Closed-form bounds for a C₁₄H₁₄ non-Kekulé diradical with one hexagon in the Hubbard model

The molecule is C₁₄H₁₄, with the SMILES [CH2]C=Cc1ccc(C=C)c(C([CH2])=C)c1. Its 14 carbons, numbered in that order, have one π orbital each, and the 14 bonds are 1–2–…–9, 10–11–12, 4–14, 7–10, 10–14 and 11–13. The Hamiltonian is H = −t Σ hᵢⱼ + U Σ nᵢ↑nᵢ↓, where hᵢⱼ = Σσ (c†ᵢσ cⱼσ + h.c.) hops along a bond. Here t = 1 and U = 1, so energies are in units of t.

We bracket E₀, the lowest energy of this finite lattice model with 14 π electrons, from the bond graph and its spectrum. Working figures are rounded, while bounds come from interval arithmetic.

Bounds are rounded outwards (lower ones down, upper ones up), and working figures to the nearest. Gaps and percentages come from the printed bounds.

The graph is bipartite, with the seven atoms 1, 3, 5, 7, 9, 11 and 14 on one sublattice and seven on the other, so by Lieb's theorem the ground state has spin 0. Its adjacency matrix A has two zero eigenvalues, and the others are ±x, where y = x² solves y⁶ − 14y⁵ + 73y⁴ − 180y³ + 218y² − 121y + 24 = 0. So x = 2.3364, 1.8141, 1.5805, 1.2354, 0.8790 and 0.6735. Dropping the repulsion gives E₀ ≥ −2Σx ≥ −17.038.

At half filling the repulsion equals 0.5Σ(nᵢ − 1)². Shared equally among each atom's bonds, it leaves 14 dimers, whose lowest states are singlets at w/2 − √(w²/4 + 4), with w the mean of 1/degree over the two ends.

degrees | bonds | w | energy ≥
1 and 2 | 2 | 3/4 | −1.6599
1 and 3 | 2 | 2/3 | −1.6943
2 and 2 | 2 | 1/2 | −1.7656
2 and 3 | 6 | 5/12 | −1.8025
3 and 3 | 2 | 1/3 | −1.8403

These add up to −24.7352, worse than dropping the repulsion. Give each atom all of its repulsion and half of each hop. Its d neighbours act as one orbital with hopping √d/2, so that star's lowest energy is 0.25 − √(0.0625 + d). With four of degree 1, six of degree 2 and four of degree 3, E₀ ≥ −4×0.7808 − 6×1.1862 − 4×1.5000 = −16.2404.

Langer and Mattis's bound splits H − 3.5 by spin, into two copies of Tσ + 0.25Σsᵢ(nᵢσ − ½), where Tσ is one spin's hopping and sᵢ = 2nᵢ,−σ − 1 = ±1 is conserved. With s the diagonal matrix of those signs, each is at least −½tr√(A² + 0.0625 − 0.25(As + sA)). Changing sign on one sublattice reverses only the last term, so by concavity it can be dropped:
E₀ ≥ 3.5 − tr√(A² + 0.0625) ≈ 3.5 − 2(2.3497 + 1.8312 + 1.6002 + 1.2604 + 0.9139 + 0.7184) − 2×0.25 = −14.3476, and the certified bound is E₀ ≥ −14.348.

For upper bounds, let the two spins fill the negative levels of −A with opposite staggered potentials ±Δ. At Δ = 0.1, with ω = √(x² + Δ²), each eigenvalue ±x contributes −x²/ω to the hopping energy and Δ/ω to the total staggered moment.

x | eigenvalues | ω | x²/ω | Δ/ω
2.3364 | 2 | 2.3385 | 2.3343 | 0.0428
1.8141 | 2 | 1.8169 | 1.8113 | 0.0550
1.5805 | 2 | 1.5837 | 1.5773 | 0.0631
1.2354 | 2 | 1.2394 | 1.2314 | 0.0807
0.8790 | 2 | 0.8847 | 0.8733 | 0.1130
0.6735 | 2 | 0.6809 | 0.6662 | 0.1469
0.0000 | 2 | 0.1000 | 0.0000 | 1.0000

The hopping energy is −16.9876, and the moment per atom is m = 0.21450. Each atom's double occupancy is (1 − mᵢ²)/4, and uneven moments only lower the total, so this spin-density wave's repulsion is at most 3.5(1 − m²) ≈ 3.3390, and E₀ ≤ −13.648. A self-consistent unrestricted determinant reaches −13.760, with |n↑ − n↓| = 0.57 (12, 13), 0.44 (1), 0.40 (3), 0.13 (14), 0.12 (9), 0.11 (5), 0.10 (7, 11), 0.09 (2) and 0.04 (4, 6, 8, 10) on the atoms in brackets.

A product of singlets puts the six-electron ground state on the hexagon {4, 5, 6, 7, 10, 14} (at most −6.6011) and the two-electron one on 2–3, 8–9 and 11–13 (0.5 − √4.25 = −1.5616 each), and leaves one electron on each of atoms 1 and 12. The other five bonds average to zero, so E₀ ≤ −11.285.

With the unrestricted determinant, −14.348 ≤ E₀ ≤ −13.760, a gap of 4.3% of that state's binding energy from separate atoms. Redoing the closed-form constructions at other U gives:

U | E₀ ≥ | ≤ spin-density wave | ≤ product of singlets | gap to the best of these
0.5 | −15.617 | −15.331 | −12.571 | 1.9%
2 | −12.224 | −10.492 | −9.117 | 17%
4 | −9.220 | −6.406 | −6.153 | 44%
8 | −5.942 | −3.417 | −3.464 | 72%
16 | −3.328 | −1.739 | −1.798 | 85%